The order of levels in a linear-plus-cubic potential in two dimensions

(a) A particle in two dimensions has H = −∇² + V with V = r³ − r/2 (ħ²/2m = 1). Let E(n, ℓ) be the level with n radial nodes and angular momentum ℓ ≥ 0. Place E(1, 2) among the nodeless levels E(0, ℓ).
(b) As in (a), with V = 4r³ − r/2.

Bounds are rounded outwards (lower ones down, upper ones up). Percentages come from the rounded numbers as printed.

(a) Sector ℓ = 2. Writing ψ = r²e^(2iθ)f(r) makes f a radial function in 6 dimensions, with ∇²f = f″ + 5f′/r and weight r⁵. Let ξ = P exp(−∫W dr) have one node. States that vanish at ξ's node form a subspace of codimension one, on which Barta's argument works on each side, so E(1, 2) ≥ inf U with U = Hξ/ξ = V + div W − W² + (2WP′ − ∇²P)/P and div W = W′ + 5W/r. W is chosen to cancel the pole, and primes mean d/dr. Take P = r − 7/5 and W = 7r/4 − 93/140. Then
  2WP′ − ∇²P = 7r/2 − 93/70 − 5/r = (7/2 + 25/(7r))(r − 7/5)
  V + div W − W² = r³ − 49r²/16 + 73r/40 + 197151/19600 − 93/(28r)
  U = r³ − 49r²/16 + 73r/40 + 265751/19600 + 1/(4r)
  r(U − 643/50) = r⁴ − 49r³/16 + 73r²/40 + 2739r/3920 + 1/4 = (r − 17/10)²(r² + 27r/80 + 33/400) + 1509r/392000 + 463/40000 ≥ 0
so E(1, 2) ≥ 643/50 = 12.86.

Take φ = r⁴ e^(−5r) and the orthogonal χ = (r − 7/5)φ. Matrix elements are taken as (g, Hh) = ∫(g′h′ + Vgh). Averaging over the normalized φ², ⟨rⁿ⁺¹⟩/⟨rⁿ⟩ = (n + 14)/10, so ⟨1/r²⟩ = 25/39, ⟨1/r⟩ = 10/13, ⟨r⟩ = 7/5, ⟨r²⟩ = 21/10, ⟨r³⟩ = 84/25, ⟨r⁴⟩ = 714/125 and ⟨r⁵⟩ = 6426/625. Then
  (φ, Hφ) = ⟨r³ − r/2 + 25 − 40/r + 16/r²⟩ = 84/25 − 7/10 + 25 − 400/13 + 400/39 = 13937/1950
  (φ, Hχ) = ⟨r⁴ − 7r³/5 − r²/2 + 257r/10 − 80 + 76/r − 112/(5r²)⟩ = 714/125 − 588/125 − 21/20 + 1799/50 − 80 + 760/13 − 560/39 = 791/19500
  (χ, Hχ) = ⟨r⁵ − 14r⁴/5 + 73r³/50 + 132r²/5 − 6049r/50 + 200 − 672/(5r) + 784/(25r²)⟩ = 6426/625 − 9996/625 + 3066/625 + 1386/25 − 42343/250 + 200 − 1344/13 + 784/39 = 96503/48750
  ‖χ‖² = ⟨r² − 14r/5 + 49/25⟩ = 21/10 − 98/25 + 49/25 = 7/50
The Ritz values solve (E − 13937/1950)(E − 96503/6825) = 89383/7605000, so E(0, 2) ≤ 19371/1820 − √((95447/27300)² + 89383/7605000) < 7.15 and E(1, 2) ≤ 19371/1820 + √((95447/27300)² + 89383/7605000) < 14.15.

Sector ℓ = 3, where ψ = r³f(r) times a harmonic and the weight is r⁷. The state f = e^(−a²r²/2) has ⟨rⁿ⁺²⟩/⟨rⁿ⟩ = (n + 8)/(2a²) and ⟨r⟩ = 35√π/(32a), and kinetic energy 4a². So ⟨H⟩ = 4a² + 315√π/(64a³) − 35√π/(64a), which has a minimum near a = 1.25, and a = 5/4 gives E(0, 3) ≤ 25/4 + 63√π/25 − 7√π/16 = 25/4 + 833√π/400 < 9.95.

Sector ℓ = 5, where ψ = r⁵f(r) times a harmonic and the weight is r¹¹. Here H ≥ inf U with U = V + div W − W² and div W = W′ + 11W/r. For W = 5r/3,
  div W = 20 and W² = 25r²/9
  U = r³ − 25r²/9 − r/2 + 20
  U − 95/6 = r³ − 25r²/9 − r/2 + 25/6 = r(r − 2)² + (11/9)(r − 81/44)² + 13/528 ≥ 0
so E(0, 5) ≥ 95/6 > 15.83.

So E(0, 3) < E(1, 2) < E(0, 5), with 12.86 ≤ E(1, 2) ≤ 14.15, a width of 19% of its numerical height above E(0, 2). These bounds don't place E(0, 4). Numerically (uncertified), E(1, 2) ≈ 13.623, E(0, 2) ≈ 6.967, E(0, 3) ≈ 9.919, E(0, 4) ≈ 13.037 and E(0, 5) ≈ 16.291.

(b) Sector ℓ = 2. Writing ψ = r²e^(2iθ)f(r) makes f a radial function in 6 dimensions, with ∇²f = f″ + 5f′/r and weight r⁵. The harmonic potential V₀ = 64r²/9 has levels eₙ = (8/3)(4n + 6). Since
  V − V₀ + 4 = 4r³ − 64r²/9 − r/2 + 4 = 4r(r − 5/4)² + (26/9)(r − 243/208)² + 95/1664 ≥ 0
min–max gives E(1, 2) ≥ 80/3 − 4 = 68/3.

Take φ = r³ e^(−6r) and the orthogonal χ = (r − 1)φ. Averaging over the normalized φ², ⟨rⁿ⁺¹⟩/⟨rⁿ⟩ = (n + 12)/12, so ⟨1/r²⟩ = 72/55, ⟨1/r⟩ = 12/11, ⟨r⟩ = 1, ⟨r²⟩ = 13/12, ⟨r³⟩ = 91/72, ⟨r⁴⟩ = 455/288 and ⟨r⁵⟩ = 455/216. Then
  (φ, Hφ) = ⟨4r³ − r/2 + 36 − 36/r + 9/r²⟩ = 91/18 − 1/2 + 36 − 432/11 + 648/55 = 6467/495
  (φ, Hχ) = ⟨4r⁴ − 4r³ − r²/2 + 73r/2 − 78 + 48/r − 9/r²⟩ = 455/72 − 91/18 − 13/24 + 73/2 − 78 + 576/11 − 648/55 = −97/495
  (χ, Hχ) = ⟨4r⁵ − 8r⁴ + 7r³/2 + 37r² − 241r/2 + 136 − 60/r + 9/r²⟩ = 455/54 − 455/36 + 637/144 + 481/12 − 241/2 + 136 − 720/11 + 648/55 = 50401/23760
  ‖χ‖² = ⟨r² − 2r + 1⟩ = 13/12 − 2 + 1 = 1/12
The Ritz values solve (E − 6467/495)(E − 50401/1980) = 37636/81675, so E(0, 2) ≤ 25423/1320 − √((24533/3960)² + 37636/81675) < 13.03 and E(1, 2) ≤ 25423/1320 + √((24533/3960)² + 37636/81675) < 25.50.

Sector ℓ = 3, where ψ = r³f(r) times a harmonic and the weight is r⁷. The state f = e^(−a²r²/2) has ⟨rⁿ⁺²⟩/⟨rⁿ⟩ = (n + 8)/(2a²) and ⟨r⟩ = 35√π/(32a), and kinetic energy 4a². So ⟨H⟩ = 4a² + 315√π/(16a³) − 35√π/(64a), which has a minimum near a = 1.66, and a = 5/3 gives E(0, 3) ≤ 100/9 + 1701√π/400 − 21√π/64 < 18.07.

Sector ℓ = 5, where ψ = r⁵f(r) times a harmonic and the weight is r¹¹. Here H ≥ inf U with U = V + div W − W² and div W = W′ + 11W/r. For W = 3r,
  div W = 36 and W² = 9r²
  U = 4r³ − 9r² − r/2 + 36
  U − 227/8 = 4r³ − 9r² − r/2 + 61/8 = 4r(r − 3/2)² + 3(r − 19/12)² + 5/48 ≥ 0
so E(0, 5) ≥ 227/8 > 28.37.

So E(0, 3) < E(1, 2) < E(0, 5), with 22.66 ≤ E(1, 2) ≤ 25.50, a width of 24% of its numerical height above E(0, 2). These bounds don't place E(0, 4). Numerically (uncertified), E(1, 2) ≈ 24.500, E(0, 2) ≈ 12.801, E(0, 3) ≈ 18.033, E(0, 4) ≈ 23.538 and E(0, 5) ≈ 29.272.